Building Bazley's bound for ¹A′, ³A′ and ³A″ in LiHeH₂⁵⁺ (square, R = 1.25 bohr)

Two electrons move in the continuum around fixed nuclei: Li, He, H(1) and H(2) go round a square of side R, where R = 1.25. In atomic units Ĥ = h₁ + h₂ + 1/r₁₂, with h = −∇²/2 − 3/r_Li − 2/r_He − 1/r_H(1) − 1/r_H(2). Energies omit the nuclear repulsion, 1/1.25 + 2/1.25 + 3/1.25 + 6/1.25 + 2/1.768 + 3/1.768 ≈ 12.428. The point group is Cs, with Li at (0.64, 0, 0), He at (−0.40, 0.69, 0), H(1) at (−1.09, −0.35, 0) and H(2) at (−0.05, −1.04, 0). In each of the sectors ¹A′ (totally symmetric), ³A′ and ³A″ (transforming like z), the levels are E₀ ≤ E₁ ≤ …, with each multiplet counted once. Which configurations carry the lower bound on E₀?

Bounds are rounded outwards (lower ones down, upper ones up). Gaps and percentages come from the printed numbers.

The states of h below −1.85 are counted by the eigenvalues above 1 of its Birman–Schwinger kernel. Expanding that in 1540 Sturmians, with a bound on the rest, shows that eigenvalue number 14 is at most 0.959, so there are only 13: 9×a′ + 4×a″. Gaussian orbitals |i⟩ approximate those, and 8×a′ + 3×a″ more, marked °, allow for correlation. Bounds on their residuals prove h ≥ Σ eᵢ|i⟩⟨i| − 1.85(1 − P), where P projects on all 24. These are the main ones used below, with their radius about the centre of charge, their mean inverse distance from each kind of centre (which shows where they sit) and their e:

orbital | √⟨r²⟩ | ⟨1/r_Li⟩ | ⟨1/r_He⟩ | ⟨1/r_H(1)⟩ | ⟨1/r_H(2)⟩ | e
1a′ | 0.801 | 2.83 | 0.93 | 0.61 | 0.82 | −7.584
2a′ | 1.02 | 1.13 | 1.99 | 0.89 | 0.64 | −5.454
3a′ | 1.21 | 0.88 | 0.85 | 0.99 | 1.31 | −4.371
1a″ | 1.32 | 0.92 | 0.79 | 0.63 | 0.69 | −3.649
4a′ | 1.6 | 0.82 | 0.71 | 0.87 | 0.89 | −3.138
5a′ | 1.7 | 0.80 | 0.70 | 0.80 | 0.60 | −3.048
6a′ | 1.6 | 0.85 | 0.85 | 0.61 | 0.64 | −2.806
2a″ | 1.8 | 0.67 | 0.66 | 0.60 | 0.54 | −2.462
8a′ | 2.2 | 0.58 | 0.67 | 0.52 | 0.45 | −2.346
4a″ | 2.7 | 0.50 | 0.46 | 0.40 | 0.42 | −1.929
10a′° | 1.7 | 1.15 | 0.83 | 0.58 | 0.81 | −1.547
16a′° | 1.8 | 1.46 | 1.08 | 0.59 | 0.58 | −0.845
7a″° | 2.0 | 1.06 | 0.74 | 0.54 | 0.60 | −0.662

Without repulsion a configuration has its bare energy, the sum of its e. A state with an electron outside P is only known to lie above −7.584 − 1.85 = −9.434, a ceiling on every bound from these orbitals. Bazley's projection restores part of the repulsion: by Cauchy–Schwarz, 1/r₁₂ is at least the operator that is (Q r₁₂ Q)⁻¹ on a set Q of configurations and 0 elsewhere, so that replacement lowers every level. A bound is set either by an eigenvalue of the matrix inside Q or by something left outside. Q starts from the lowest configuration. Each later step adds the lowest one outside if that holds the bound down, and otherwise the one that gains most at that step. The first few give a certificate: with their bare energies D on a diagonal and a rounded matrix M ≥ Q r₁₂ Q, completing squares in D + M⁻¹ − x leaves as many negative ones as there are eigenvalues below x. That is done with the exact M⁻¹ and shown rounded, without terms under 0.0005, and rounding M and x can leave it a little below the table's row for the same configurations. The conclusions use each table's last row, and not these short certificates.

¹A′ has 17·18/2 (a′⊗a′) + 7·8/2 (a″⊗a″) = 181 configurations. From above, 256 correlated Gaussians give −13.5885, which leaves 1.5795 to recover from bare (1a′)².

added to Q | its bare energy | bound set by | E₀ ≥ | recovered
(1a′)² | −7.584 − 7.584 = −15.168 | Q's matrix | −13.890 | 80.9%
1a′ 2a′ | −7.584 − 5.454 = −13.038 | Q's matrix | −13.861 | 82.7%
1a′ 4a′ | −7.584 − 3.138 = −10.722 | Q's matrix | −13.844 | 83.8%
(2a′)² | −5.454 − 5.454 = −10.908 | Q's matrix | −13.832 | 84.6%
1a′ 10a′° | −7.584 − 1.547 = −9.131 | Q's matrix | −13.823 | 85.2%
1a′ 5a′ | −7.584 − 3.048 = −10.632 | Q's matrix | −13.809 | 86.0%
1a′ 16a′° | −7.584 − 0.845 = −8.429 | Q's matrix | −13.799 | 86.7%
all 181 |  | Q's matrix | −13.696 | 93.2%

For the first three, with x = −13.846:

rows of M | rows of M⁻¹, to four decimals | diagonal of D + M⁻¹ − x
0.783  −0.204  −0.137 | 1.3610  0.2411  0.1202 | 0.0390
−0.204  1.185  −0.067 | 0.2411  0.8885  0.0549 | 1.6965
−0.137  −0.067  1.685 | 0.1202  0.0549  0.6054 | 3.7294

The quadratic form is about 3.729(v₃ + 0.032v₁ + 0.015v₂)² + 1.696(v₂ + 0.141v₁)² + 0.0013v₁². Outside Q nothing is below 1a′ 3a′ at −11.955, so E₀ ≥ −13.846, against the table's −13.844.

³A′ has 17·16/2 (a′⊗a′) + 7·6/2 (a″⊗a″) = 157 configurations. From above, 256 correlated Gaussians give −12.2524, which leaves 0.7856 to recover from bare 1a′ 2a′.

added to Q | its bare energy | bound set by | E₀ ≥ | recovered
1a′ 2a′ | −7.584 − 5.454 = −13.038 | Q's matrix | −12.328 | 90.4%
2a′ 5a′ | −5.454 − 3.048 = −8.502 | Q's matrix | −12.321 | 91.3%
2a′ 10a′° | −5.454 − 1.547 = −7.001 | Q's matrix | −12.314 | 92.2%
1a′ 5a′ | −7.584 − 3.048 = −10.632 | Q's matrix | −12.309 | 92.8%
2a′ 6a′ | −5.454 − 2.806 = −8.260 | Q's matrix | −12.303 | 93.6%
1a′ 16a′° | −7.584 − 0.845 = −8.429 | Q's matrix | −12.299 | 94.1%
1a′ 8a′ | −7.584 − 2.346 = −9.930 | Q's matrix | −12.294 | 94.7%
all 157 |  | Q's matrix | −12.265 | 98.4%

For the first three, with x = −12.316:

rows of M | rows of M⁻¹, to four decimals | diagonal of D + M⁻¹ − x
1.409  −0.177  −0.130 | 0.7254  0.0778  0.0638 | 0.0034
−0.177  1.903  −0.307 | 0.0778  0.5483  0.0963 | 4.3623
−0.130  −0.307  1.853 | 0.0638  0.0963  0.5601 | 5.8751

The quadratic form is about 5.875(v₃ + 0.011v₁ + 0.016v₂)² + 4.361(v₂ + 0.018v₁)² + 0.0013v₁². Outside Q nothing is below 1a′ 3a′ at −11.955, so E₀ ≥ −12.316, against the table's −12.314.

³A″ has 17·7 (a′⊗a″) = 119 configurations. From above, 256 correlated Gaussians give −10.4603, which leaves 0.7727 to recover from bare 1a′ 1a″.

added to Q | its bare energy | bound set by | E₀ ≥ | recovered
1a′ 1a″ | −7.584 − 3.649 = −11.233 | Q's matrix | −10.543 | 89.3%
1a′ 4a″ | −7.584 − 1.929 = −9.513 | Q's matrix | −10.529 | 91.1%
1a′ 7a″° | −7.584 − 0.662 = −8.246 | Q's matrix | −10.518 | 92.5%
1a′ 2a″ | −7.584 − 2.462 = −10.046 | Q's matrix | −10.514 | 93.1%
1a″ 5a′ | −3.649 − 3.048 = −6.697 | Q's matrix | −10.510 | 93.6%
2a′ 2a″ | −5.454 − 2.462 = −7.916 | Q's matrix | −10.507 | 94.0%
1a″ 10a′° | −3.649 − 1.547 = −5.196 | Q's matrix | −10.504 | 94.3%
all 119 |  | Q's matrix | −10.475 | 98.1%

For the first three, with x = −10.519:

rows of M | rows of M⁻¹, to four decimals | diagonal of D + M⁻¹ − x
1.449  −0.315  −0.160 | 0.7278  0.1177  0.1094 | 0.0138
−0.315  2.580  −0.681 | 0.1177  0.4497  0.1809 | 1.4557
−0.160  −0.681  1.797 | 0.1094  0.1809  0.6348 | 2.9078

The quadratic form is about 2.908(v₃ + 0.038v₁ + 0.062v₂)² + 1.444(v₂ + 0.077v₁)² + 0.0012v₁². Outside Q nothing is below 1a′ 2a″ at −10.046, so E₀ ≥ −10.519, against the table's −10.518.

Taking out of the full Q every configuration with an orbital of one symmetry lowers the bounds by:

orbitals | ¹A′ | ³A′ | ³A″
a′ | 1.472 (to bare (1a′)²) | 0.773 (to bare 1a′ 2a′) | 0.758 (to bare 1a′ 1a″)
a″ | 0.018 | 0.003 | 0.758 (to bare 1a′ 1a″)

The full bounds took 9.6 s. In the vector that attains each (uncertified), the slack comes from the projected repulsion and from replacing h by e. Those two parts reach from the unrounded bound up to that vector's own true energy, and so need not add up to the gap to the Gaussians' upper bound. That gap is also given relative to the ionization energy (the ion's ground energy, from a separate trial function, less this level's upper bound: −7.582 + 13.588 = 6.006 for ¹A′, −7.582 + 12.252 = 4.670 for ³A′, −7.582 + 10.460 = 2.878 for ³A″).

sector | leading weights | true − projected repulsion | ⟨h₁ + h₂⟩ − bare | gap
¹A′ | (1a′)² 0.962, 1a′ 2a′ 0.027 | 1.4803 − 1.3635 = 0.1168 | 0.0077 | 0.1075 (1.8%)
³A′ | 1a′ 2a′ 0.995, 1a′ 5a′ 0.0012 | 0.7664 − 0.7575 = 0.0089 | 0.0045 | 0.0126 (0.27%)
³A″ | 1a′ 1a″ 0.982, 1a′ 4a″ 0.0072, 1a′ 2a″ 0.0067 | 0.7375 − 0.7254 = 0.0121 | 0.0051 | 0.0147 (0.51%)